Relaxation rate of a birth–death process with stimulated and spontaneous emission

A count n = 0, 1, 2, … rises by one at rate b(n) = 0.5n(n − 1) + (n + 1) (pairwise autocatalysis + stimulated and spontaneous emission) and falls by one at rate d(n) = 0.05n(n − 1)(n − 2) + 0.2n(n + 6) (three-body loss + recombination with an excess partner). Bound the generator's gap Δ, with no cut-off on n.

Bounds are rounded outwards (lower ones down, upper ones up), and the constant B in Hardy's inequality is rounded up. Percentages come from the printed bounds.

For any observable f, the differences f(n+1) − f(n) decay under a tridiagonal matrix whose row n is −d(n), a(n) = b(n) + d(n+1), −b(n+1). Constants drop out, so its lowest level is Δ. A positive trial vector with successive ratios v(n) gives Chen's Barta-type bound Δ ≥ inf κ(n), κ = a(n) − d(n)/v(n−1) − b(n+1)v(n).
With v = 1, κ = 0.15n² − 0.75n + 0.4, and runs 0.4, −0.2, −0.5, −0.5, −0.2, 0.4, …. Its least value is at n = 2, and gives no bound.

From π(n+1)/π(n) = b(n)/d(n+1), the equilibrium π runs 0.2939, 0.2099, 0.1312, 0.0921, 0.0701, 0.0550, 0.0432, 0.0331, 0.0245, 0.0174, 0.0117, 0.0076, 0.0046, 0.0027, …, with median 1. Hardy's inequality gives Δ ≥ 1/(4B), where B is the largest product of a tail's probability and the resistance Σ1/(πb) between it and the median. From the unrounded π, the largest on each side are 1/b(0) = 1 for n = 0 and 0.273 × 5.84 for n ≥ 4. So Δ ≥ 1/(4 × 1.6) ≥ 0.156.

To force κ ≥ x, take p(n) = b(n+1)v(n) from the pivots p(n) = a(n) − x − b(n)d(n)/p(n−1):
n | b | d | a | p at x = 0.6, rounded down | at 0.61, up
0 | 1 | 0 | 2.4 | 1.8 | 1.79
1 | 2 | 1.4 | 5.2 | 3.044 | 3.026
2 | 4 | 3.2 | 9.7 | 4.895 | 4.86
3 | 7 | 5.7 | 16.2 | 7.448 | 7.381
4 | 11 | 9.2 | 25 | 10.81 | 10.68
5 | 16 | 14 | 36.4 | 15.07 | 14.82
6 | 22 | 20.4 | 50.7 | 20.31 | 19.81
7 | 29 | 28.7 | 68.2 | 26.62 | 25.58
8 | 37 | 39.2 | 89.2 | 34.11 | 31.89
9 | 46 | 52.2 | 114 | 43 | 38.1
10 | 56 | 68 | 142.9 | 53.74 | 42.35
11 | 67 | 86.9 | 176.2 | 67.25 | 38.11
12 | 79 | 109.2 | 214.2 | 85.32 | −12.77
13 | 92 | 135.2 | 257.2 | 110.8 | –
14 | 106 | 165.2 | 305.5 | – | –
As p(13) ≥ b(14), continue with v = 1. Then κ(14 + j) − 0.6 ≥ 0.15j² + 3.45j + 18.7 ≥ 0, so Δ ≥ 0.6. The pivot −12.77 shows that a finite block has a level at or below 0.61, so Δ ≤ 0.61.

The same two tests, with x optimized:
pivots kept | tail v | Δ ≥ | Δ ≤ | width over the best upper bound | seconds
3 | 1 | none | 1.26 | – | 0.04
6 | 1 | none | 0.796 | – | 0.05
9 | 1 | 0.476 | 0.655 | 30% | 0.04
13 | 1 | 0.5988 | 0.6092 | 1.7% | 0.05
16 | 1 | 0.60326 | 0.60428 | 0.17% | 0.05
19 | 1 | 0.603589 | 0.603666 | 0.013% | 0.05
22 | 1 | 0.603609 | 0.603614 | <0.001% | 0.04

So 0.603609 ≤ Δ ≤ 0.603614, a width of under 0.001% of the upper bound. Hardy reaches 26% of that bound. The test function n has ⟨b⟩/Var n ≈ 9.30/7.95, about 1.94 times that bound (uncertified).